Temple and Schur bounds for Cu₅ as a fan of 3 triangles

All 5 sites are Cu²⁺ (s = 1/2). H = Σ J Sᵢ·Sⱼ over 7 bonds (model values, cm⁻¹):
J = 25 on 1–5
J = 20 on 3–5
J = −20 on 1–2, 2–3, 3–4
J = 16 on 2–5
J = 15 on 4–5
Bound E(S), the lowest energy of total spin S, and find the ground state's spin.

Bounds are rounded outwards (lower ones down, upper ones up), and the squared elements w and the terms of Schur's sum are rounded up. Errors and differences come from the printed numbers.

With S(…) summing spins, H is H₀ = −20 S₃·S₄ − 20 S(1,3,4)·S₂ + 16 S(1,2,3,4)·S₅ plus V = 9 S₁·S₅ + 20 S₂·S₄ + 4 S₃·S₅ − S₄·S₅. If S(3,4), S(1,3,4) and S(1,2,3,4) have spins a, b and c, H₀ has Kambe's levels ε = −10 a(a+1) + 10 b(b+1) − 18 c(c+1) + 8 S(S+1) + 16.5. Piece by piece,
  4 S₅·S(1,3) ≥ −4×(1/2)×(1 + 1) = −4
  5 S₁·S₅ ≥ −5×(1/2)×(1/2 + 1) = −3.75
  20 S₂·S₄ ≥ −20×(1/2)×(1/2 + 1) = −15
  −S₄·S₅ ≥ −(1/2)×(1/2) = −0.25
Pairs in several pieces get their full J: 5 + 4 = 9 on 1–5. So V ≥ −4 − 3.75 − 15 − 0.25 = −23.

By Weyl, a sector's nth level is at least its nth ε − 23; ρ is this bound for n = 2. Its first Kambe state has ⟨H⟩ = η ≥ E, where each bond of V adds J × projection factors × the dot product of the groups it joins. V's squared elements w to other states follow from 6j symbols, and only nonzero ones are listed. Temple gives E ≥ η − Σw/(ρ − η) if η < ρ. The Schur complement gives E ≥ L if L < ρ and Σ w/(ε − 23 − L) ≤ η − L.

S = 3/2, 4 multiplets: (a, b, c) = (1, 3/2, 2) at ε = −44, (1, 1/2, 1) at −2, (0, 1/2, 1) at 18, (1, 3/2, 1) at 28.
  η = −44 + 9×(1/4)×(−3/2) + 20×(1/3)×(3/4) + 4×(1/4)×(−3/2) − 1×(1/4)×(−3/2) = −43.5, and ρ = −25.
  To (1, 1/2, 1) at −2: w = (2×9 − 4 + 1)²×5/96 < 11.72
  To (0, 1/2, 1) at 18: w = (4 + 1)²×5/32 < 3.907
  To (1, 3/2, 1) at 28: w = (9 + 4 − 1)²×5/192 = 3.75
  Temple: E ≥ −43.5 − 19.377/18.5 ≥ −44.548.
  Schur: L = −44.284 works, as 11.72/19.284 + 3.907/39.284 + 3.75/49.284 ≤ 0.6078 + 0.0995 + 0.0761 = 0.7834 ≤ 0.784.

S = 1/2, 5 multiplets: (a, b, c) = (1, 1/2, 1) at ε = −26, (0, 1/2, 1) at −6, (1, 3/2, 1) at 4, (1, 1/2, 0) at 10, …
  η = −26 + 9×(−1/6)×(−1) + 20×(2/3)×(1/4) + 4×(1/3)×(−1) − 1×(1/3)×(−1) = −133/6, between −22.1667 and −22.1666, and ρ = −29.
  To (0, 1/2, 1) at −6: w = (20 + 2×4 + 2×1)²×1/48 = 18.75
  To (1, 3/2, 1) at 4: w = (2×9 + 2×20 − 4 + 1)²×1/72 < 42.02
  To (1, 1/2, 0) at 10: w = (9 − 2×4 + 2×1)²×1/48 = 0.1875
  To (0, 1/2, 0) at 30: w = (4 + 1)²×1/16 = 1.5625
  Temple fails, as η ≥ ρ.
  Schur: L = −31.912 works, as 18.75/2.912 + 42.02/12.912 + 0.1875/18.912 + 1.5625/38.912 ≤ 6.4389 + 3.2544 + 0.01 + 0.0402 = 9.7435 ≤ 9.7453.

S = 5/2, 1 multiplet: (a, b, c) = (1, 3/2, 2) at ε = −4.
  η = −4 + 9×(1/4) + 20×(1/3)×(3/4) + 4×(1/4) − 1×(1/4) = 4, which is E.

Diagonalization certifies −43.8619 ≤ E(3/2) ≤ −43.8618. Errors from that upper end, relative to η − E ≈ −43.5 + 43.8618 = 0.3618, with Schur and Ritz keeping the lowest Kambe states exactly:
  Weyl: ≥ −67 (6395%)
  Temple: ≥ −44.548 (190%)
  1 state: ≥ −44.284 (117%), ≤ −43.5 (100%)
  2 states: ≥ −43.934 (20%), ≤ −43.761 (28%)
  3 states: ≥ −43.873 (3.1%), ≤ −43.832 (8.2%)
Second-order perturbation theory, −43.5 − 11.72/42 − 3.907/62 − 3.75/72 ≈ −43.894, is too low by 8.9% of η − E.

So S = 3/2 is lowest, by between −31.912 + 43.8618 = 11.9498 and −22.1666 + 43.8619 = 21.6953 cm⁻¹.